¹⁹N in the p1/2–s1/2–d5/2 shell model with a Gaussian force

¹⁹N is modelled as one proton and six neutrons outside an inert ¹²C core, in the finite basis of the orbits 0p1/2, 1s1/2 and 0d5/2 at ε = 0, 3.1 and 3.9 MeV. They interact only through the force v exp(−r₁₂²/(0.8 b)²), for oscillator orbitals of length b, with v = −48, −32, −8 and 20 MeV in triplet-even, singlet-even, triplet-odd and singlet-odd states. Bound the ground-state energy E, the lowest of 302 levels.

Bounds are rounded outwards (lower ones down, upper ones up). Gaps come from the printed numbers, and each set of other percentages is rounded to sum to 100%, counting any unlisted rest.

Diagonal elements of the interaction V, in MeV:
p1/2–p1/2, J = 0, 1: −1.38, −2.32
p1/2–s1/2, J = 0, 1: −2.72, −1.58 (T = 0) and −0.28, −0.79 (T = 1)
p1/2–d5/2, J = 2, 3: −2.52, −1.97 (T = 0) and −0.24, −1.06 (T = 1)
s1/2–s1/2, J = 0, 1: −1.65, −2.47
s1/2–d5/2, J = 2, 3: −0.57, −2.08 (T = 0) and −0.90, −0.17 (T = 1)
d5/2–d5/2, J = 0…5: −1.98, −1.19, −0.71, −1.04, −0.40, −2.24
Between J = 0 pairs in p1/2, s1/2, d5/2, V ≈ [−1.38, −0.35, −1.14; −0.35, −1.65, −0.61; −1.14, −0.61, −1.98].

Average over all determinants of protons (p1/2)¹, neutrons (p1/2)² (s1/2)² (d5/2)². Pair counts times means of the unrounded V, isospin 0 then 1, are 1.5·(−2.322) + 1.5·(−1.376) for p1/2–p1/2, 1·(−1.866) + 5·(−0.663) for p1/2–s1/2, 1·(−2.196) + 5·(−0.717) for p1/2–d5/2, 1·(−1.646) for s1/2–s1/2, 4·(−0.476) for s1/2–d5/2 and 1·(−0.606) for d5/2–d5/2. With Σε = 14, this centroid gives E ≤ −6.66.

H is the sum over 21 pairs of V + (ε₁ + ε₂)/6, whose lowest eigenvalues, with their (J, T), are at least −2.927 (1⁺, 0), −2.452 (0⁺, 1), −2.204 (0⁻, 0) and −1.869 (2⁻, 0). So E ≥ 21·(−2.927) ≥ −61.47. By Sasaki's bound one pair state holds at most (7 − 1)/2 = 3 pairs, so filling the multiplets gives E ≥ 9·(−2.927) + 9·(−2.452) + 3·(−2.204) ≥ −55.03.

Minimizing ⟨H⟩ over two-body density matrices that obey necessary conditions gives a lower bound. Coupled to good angular momentum, the matrix has 30 entries, with ⟨T²⟩ ≥ 35/4. D, Q and G require ⟨O†O⟩ ≥ 0 for O = aa, a†a† and a†a, and T1 and T2 require ⟨O†O + OO†⟩ ≥ 0 for a†a†a† and a†a†a, in blocks labelled by the rank, parity and isospin of O. Where a row's optimum clearly violates a block not yet imposed, one is named. The last row gives up isospin averaging, to fix exactly Z = 1 valence proton.
conditions | blocks, largest size | E ≥ | gap | violated eigenvalue | time
D | 16, 3 | −53.1450 | 2221% | G(1⁺, 0): −3.3 | 20 ms
DQ | 32, 3 | −50.6798 | 2098% | G(1⁺, 0): −2.1 | 30 ms
DG | 36, 3 | −11.0148 | 117% | Q(1⁻, 0): −0.087 | 30 ms
DQG | 52, 3 | −10.9625 | 115% | T2(1/2⁺, 1/2): −0.19 | 40 ms
+T1 | 75, 8 | −10.8111 | 107% | T2(1/2⁺, 1/2): −0.11 | 80 ms
+T2 | 102, 24 | −10.2095 | 77% | – | 0.2 s
+sharp Z | 110, 48 | −8.6706 | 0.39% | – | 2 s
From above, Hartree–Fock (0.1 s) gives −7.2682 and diagonalization in the better parity sector (156 states, 20 ms) gives −8.6628. So −8.6706 ≤ E ≤ −8.6628 MeV, with the lower bound from the +sharp Z row, whose own certificate isn't printed. Gaps to that upper bound are shares of 2.0028 MeV, the trial state's gain below the centroid.

In the trial state, the DQG certificate's squares make up its gap of 2.2997 MeV (G 84%, D 14%, Q 2%). Of its 20 G blocks, these matter most. Listed, from unrounded values, are the lowest eigenvalue at the DQ optimum, the MeV lost if the block is dropped, its squares' value in the trial state, and the main transitions in its leading square.
block | eigenvalue | loss | value | transitions
(1⁺, 0) | −2.05 | 4.8 | 1.10 | 78% d5/2→d5/2, 22% s1/2→s1/2
(2⁻, 0) | −1.25 | 1.7 | 0.07 | 99% d5/2→p1/2
(3⁻, 0) | −1.69 | 1.6 | 0.36 | 86% d5/2→p1/2, 14% p1/2→d5/2
(3⁺, 0) | −1.17 | 0.92 | 0.01 | 61% d5/2→d5/2, 33% d5/2→s1/2, 6% s1/2→d5/2
(0⁻, 0) | −1.01 | 0.85 | 0.05 | 99% s1/2→p1/2
(1⁻, 0) | −1.63 | 0.61 | 0.07 | 93% s1/2→p1/2, 7% p1/2→s1/2
(2⁺, 0) | −1.24 | 0.056 | 0.01 | 84% d5/2→s1/2, 16% s1/2→d5/2
(0⁺, 1) | 0.56 | 0.018 | 0.28 | 92% p1/2→p1/2, 6% s1/2→s1/2

The orbits' occupations (uncertified), and the number of pairs in the fullest J = 0 isotriplet, with I the total spin:
optimum | p1/2 | s1/2 | d5/2 | pairs | ⟨I²⟩
DQ | 2.94 | 1.06 | 3.00 | 17.00 | −139.3
DQG | 2.90 | 1.60 | 2.50 | 2.39 | 0.0
+T1 | 2.94 | 1.64 | 2.42 | 2.35 | 0.0
+T2 | 3.01 | 1.62 | 2.37 | 2.16 | 0.04
Hartree–Fock | 3.00 | 1.92 | 2.08 | 1.50 | 6.4
diagonalization | 2.94 | 1.74 | 2.32 | 1.59 | 0.8
The +T2 optimum is still no state, as an odd number of nucleons has ⟨I²⟩ ≥ 3/4.

The lowest level of each of these spins, with the same H, has these two lower bounds and upper bound:
I | DQG | +T2, proton number fixed exactly | E ≤
1/2 | −10.93 | −8.68 | −8.66
3/2 | −10.78 | −8.48 | −7.31
5/2 | −10.51 | −8.11 | −7.34
7/2 | −10.11 | −7.57 | −6.74
9/2 | −9.49 | −6.83 | −6.78
11/2 | −8.64 | −4.81 | −4.35
13/2 | −7.37 | −2.20 | −1.71
Above the I = 1/2 level, I = 5/2 lies at 0.55 to 1.34, I = 3/2 lies at 0.18 to 1.37 and I = 9/2 lies at 1.83 to 1.90 MeV, and I = 7/2, 11/2 and 13/2 lie above it too.